Weighted clusters for the spin-1/2 XXZ model on the J₁–J₂–J₃ square lattice, J = (1, 0.4, 0.5), Δ = 0.5

Spins 1/2 sit on the infinite J₁–J₂–J₃ square lattice. Its 2D cell has one site (A), and A(1,0) is A shifted by (1,0) cells. Each cell's six bonds form three symmetry classes:
class 1, J₁ = 1: A–A(1,0), A–A(0,1) (first neighbours, making a connected net)
class 2, J₂ = 0.4: A–A(1,1), A–A(1,−1) (second neighbours, making separate nets)
class 3, J₃ = 0.5: A–A(2,0), A–A(0,2) (third neighbours, making separate nets)
H = Σ J (SˣᵢSˣⱼ + SʸᵢSʸⱼ + Δ SᶻᵢSᶻⱼ) counts each bond once, with Δ = 0.5 and ħ = 1. Bound the ground-state energy per site, e.

Bounds are rounded outwards (lower ones down, upper ones up). Unless stated otherwise, gaps and percentages come from the printed numbers.

Let t₁, t₂, t₃ be the means of ⟨SˣSˣ + SʸSʸ⟩ over each class and z₁, z₂, z₃ those of ⟨SᶻSᶻ⟩ over each class. Then e = 2t₁ + 0.8 t₂ + t₃ + z₁ + 0.4 z₂ + 0.5 z₃. One bond splits by its total Sᶻ, with levels −0.625, 0.375, 0.125 in class 1; −0.25, 0.15, 0.05 in class 2; −0.3125, 0.1875, 0.0625 in class 3. Term by term, e ≥ −2 × 0.625 − 2 × 0.25 − 2 × 0.3125 = −2.3750.

Any state bounds e from above. These repeat a unit along the given cell vectors, perhaps with commuting or disjoint gates on top, so that interval arithmetic can evaluate them on the infinite lattice.
optimized unit | repeated by | e ≤
seven unentangled spins | (3,−4) (1,1) | −0.3265
seven spins with 42 commuting gates exp(−iθSᶻSᶻ), one a bond, in local axes | (3,−4) (1,1) | −0.3779
one 16-site cluster | (4,0) (1,4) | −0.3960
one 15-site cluster joined by three 4-site and one 3-site gate | (4,1) (1,4) | −0.3972

For Anderson's cluster bound, spread one cell's total couplings, 2 for t₁, 0.8 for t₂, 1 for t₃, 1 for z₁, 0.4 for z₂ and 0.5 for z₃, over the matching terms in a cluster, to make an operator W. Averaged over its symmetry copies, ⟨W⟩ = e in the ground state, so e ≥ λ for its lowest eigenvalue λ. The weights can be tuned, and other terms added with weights that cancel over equivalent places, since neither changes that average. These are six of 50 clusters tried with tuned weights, each the best trade-off of bound and simplicity in its size range, except V, picked as a weaker contrast:
I, a triangle with three of its 18 neighbours: A, A(1,0), A(0,−1), A(1,−1), A(1,1), A(−1,−1)
II, a triangle with five of its 18 neighbours: A, A(1,0), A(0,−1), A(1,−1), A(−1,0), A(0,1), A(2,0), A(0,−2)
III, a tetrahedron with six of its 20 neighbours: A, A(1,0), A(−1,0), A(0,−1), A(0,1), A(0,−2), A(1,−1), A(−1,−1), A(2,0), A(−2,0)
IV, a triangle with nine of its 18 neighbours: A, A(1,0), A(0,−1), A(1,−1), A(−1,0), A(0,1), A(1,1), A(−1,−1), A(2,0), A(0,−2), A(−2,0), A(0,2)
V, a tetrahedron with eight of its 21 neighbours: A, A(2,0), A(1,1), A(1,−1), A(0,1), A(0,−1), A(2,1), A(2,−1), A(−1,0), A(3,0), A(1,2), A(1,−2)
VI, A with its twelve neighbours: A, A(1,0), A(−1,0), A(0,1), A(0,−1), A(1,1), A(1,−1), A(−1,1), A(−1,−1), A(2,0), A(−2,0), A(0,2), A(0,−2)

The table has certified lower bounds on e, with the number of free weights in brackets. The gap is from a row's best bound to the best trial state's energy, relative to that energy's magnitude, 0.3972.
cluster | sites | bonds by class | equal weights | tuned weights | added pair terms | added four-site terms | gap | seconds
I | 6 | 6+4+2 | −0.7437 | −0.6176 (8) | none free | −0.6148 (15) | 55% | 0.2
II | 8 | 8+7+4 | −0.7329 | −0.5338 (16) | −0.5325 (20) | −0.5110 (165) | 29% | 1
III | 10 | 11+10+6 | −0.6478 | −0.4995 (28) | −0.4982 (38) | not run | 25% | 1
IV | 12 | 14+13+8 | −0.5887 | −0.4801 (32) | −0.4756 (56) | not run | 20% | 6
V | 12 | 12+12+6 | −0.7533 | −0.6025 (6) | −0.5910 (10) | not run | 49% | 2
VI | 13 | 16+16+10 | −0.5436 | −0.4747 (12) | −0.4691 (16) | not run | 18% | 3
On VI, tuned weights close 47% of the gap from −0.5436 and added pair terms 3.8%. The 10 sites of III beat the 12 of V by 0.0928.

Number the sites of V from 1 to 12. Each row's terms share its weight evenly.
for | terms | equal weight | mean in a ground state of that W | tuned weight
t₁ | 1–5, 1–6, 2–7, 2–8, 3–5, 3–7, 4–6, 4–8 | 4/3 | −0.035 | 1.76
t₁ | 1–9, 2–10, 3–11, 4–12 | 2/3 | −0.440 | 0.24
t₂ | 1–3, 1–4, 2–3, 2–4 | 4/15 | −0.016 | 0.302
t₂ | 5–9, 5–11, 6–9, 6–12, 7–10, 7–11, 8–10, 8–12 | 8/15 | 0.023 | 0.498
t₃ | 1–2, 3–4 | 1/3 | −0.196 | 0.09
t₃ | 5–6, 5–7, 6–8, 7–8 | 2/3 | −0.329 | 0.91
z₁ | 1–5, 1–6, 2–7, 2–8, 3–5, 3–7, 4–6, 4–8 | 2/3 | −0.014 | 0.844
z₁ | 1–9, 2–10, 3–11, 4–12 | 1/3 | −0.207 | 0.156
z₂ | 1–3, 1–4, 2–3, 2–4 | 2/15 | −0.006 | 0.069
z₂ | 5–9, 5–11, 6–9, 6–12, 7–10, 7–11, 8–10, 8–12 | 4/15 | 0.007 | 0.331
z₃ | 1–2, 3–4 | 1/6 | −0.068 | 0.064
z₃ | 5–6, 5–7, 6–8, 7–8 | 1/3 | −0.143 | 0.436
Equal weights let t₁ be −0.440 on 1–9 but −0.035 on the equivalent 1–5. Tuning gives these two terms the weights 0.060 and 0.22, and both means become −0.153 in a mixture of the tuned W's lowest states. For total Sᶻ = 0, 1, 2, 3, 4, W's lowest levels are −0.6026, −0.6001, −0.5940, −0.4840, −0.3483, and no other sector goes below the least of them. With these rounded weights, interval Cholesky factorization proves W ≥ −0.6026, so e ≥ −0.6026. The table's −0.6025 comes from a separate certificate, with the weights tuned to seven decimals.

That optimum still tells apart operators that the lattice makes equivalent. Added terms equalize the sets (a), (b) and (c) in turn, each the best of up to four tried, using three of the four further free weights.
set | added terms | mean just before its turn | weight
(a) | SˣSˣ + SʸSʸ on 1–7, 1–8, 2–5, 2–6, 3–6, 3–8, 4–5, 4–7 | 0.068 | 0.258
(a) | SˣSˣ + SʸSʸ on 1–11, 1–12, 2–11, 2–12, 3–9, 3–10, 4–9, 4–10 | 0.009 | −0.258
(b) | SˣSˣ + SʸSʸ on 5–8, 6–7 | 0.003 | 0.059
(b) | SˣSˣ + SʸSʸ on 9–11, 9–12, 10–11, 10–12 | −0.169 | −0.059
(c) | Sᶻ₁Sᶻ₇, Sᶻ₁Sᶻ₈, Sᶻ₃Sᶻ₈, Sᶻ₄Sᶻ₇, Sᶻ₂Sᶻ₅, Sᶻ₄Sᶻ₅, Sᶻ₂Sᶻ₆, Sᶻ₃Sᶻ₆ | 0.023 | 0.254
(c) | Sᶻ₁Sᶻ₁₁, Sᶻ₁Sᶻ₁₂, Sᶻ₃Sᶻ₁₀, Sᶻ₄Sᶻ₁₀, Sᶻ₃Sᶻ₉, Sᶻ₄Sᶻ₉, Sᶻ₂Sᶻ₁₁, Sᶻ₂Sᶻ₁₂ | −0.005 | −0.254
The twelve earlier weights are now 1.679, 0.321, 0.328, 0.472, 0.188, 0.812, 0.909, 0.091, 0.089, 0.311, 0.173, 0.327. With this rounding, W ≥ −0.5934, so e ≥ −0.5934, a gain of 0.0092. With unrounded weights, the three steps bring 29%, 32% and 39% of the gain. The table's −0.5910 comes from a separate certificate, with all ten free weights tuned to seven decimals.

The best lower bound is the table's entry for VI with added pair terms, whose certificate isn't printed. So −0.4691 ≤ e ≤ −0.3972, which is 0.0707 to 0.1426 below the unentangled state's −0.3265. Diagonalizing 15 sites with periods (4,1) (1,4) gives an uncertified −0.4247.
uncertified mean | optimum of cluster VI | best trial state | difference × coefficient in e
t₁ | −0.1168 | −0.1387 | −0.0438
t₂ | 0.0080 | 0.0412 | 0.0266
t₃ | −0.1655 | −0.0983 | 0.0672
z₁ | −0.0541 | −0.0523 | 0.0018
z₂ | 0.0077 | 0.0079 | 0.0001
z₃ | −0.0508 | −0.0108 | 0.0200
The last column adds up to 0.0719, which is cluster VI's gap.

Retuning cluster IV, without added terms, at other values of Δ gives these bounds, beside some of its uncertified means:
Δ | e ≥ | z₁ | z₂ | z₃
−0.1 | −0.3963 | −0.04 | 0.005 | −0.04
0.1 | −0.4217 | −0.05 | 0.01 | −0.04
0.3 | −0.4497 | −0.05 | 0.01 | −0.05
0.7 | −0.5127 | −0.06 | 0.01 | −0.06
0.9 | −0.5476 | −0.06 | 0.003 | −0.07
1.3 | −0.6255 | −0.06 | −0.0002 | −0.08
Used as a trial state at another Δ, the original ground state has energy e + (2z₁ + 0.8 z₂ + z₃)(Δ − 0.5), which can't be below that row's bound. Since e ≤ −0.3972, Δ = 1.3 gives 2z₁ + 0.8 z₂ + z₃ ≥ (−0.6255 + 0.3972)/0.8 ≥ −0.286 and Δ = −0.1 gives 2z₁ + 0.8 z₂ + z₃ ≤ (−0.3963 + 0.3972)/(−0.6) ≤ −0.001.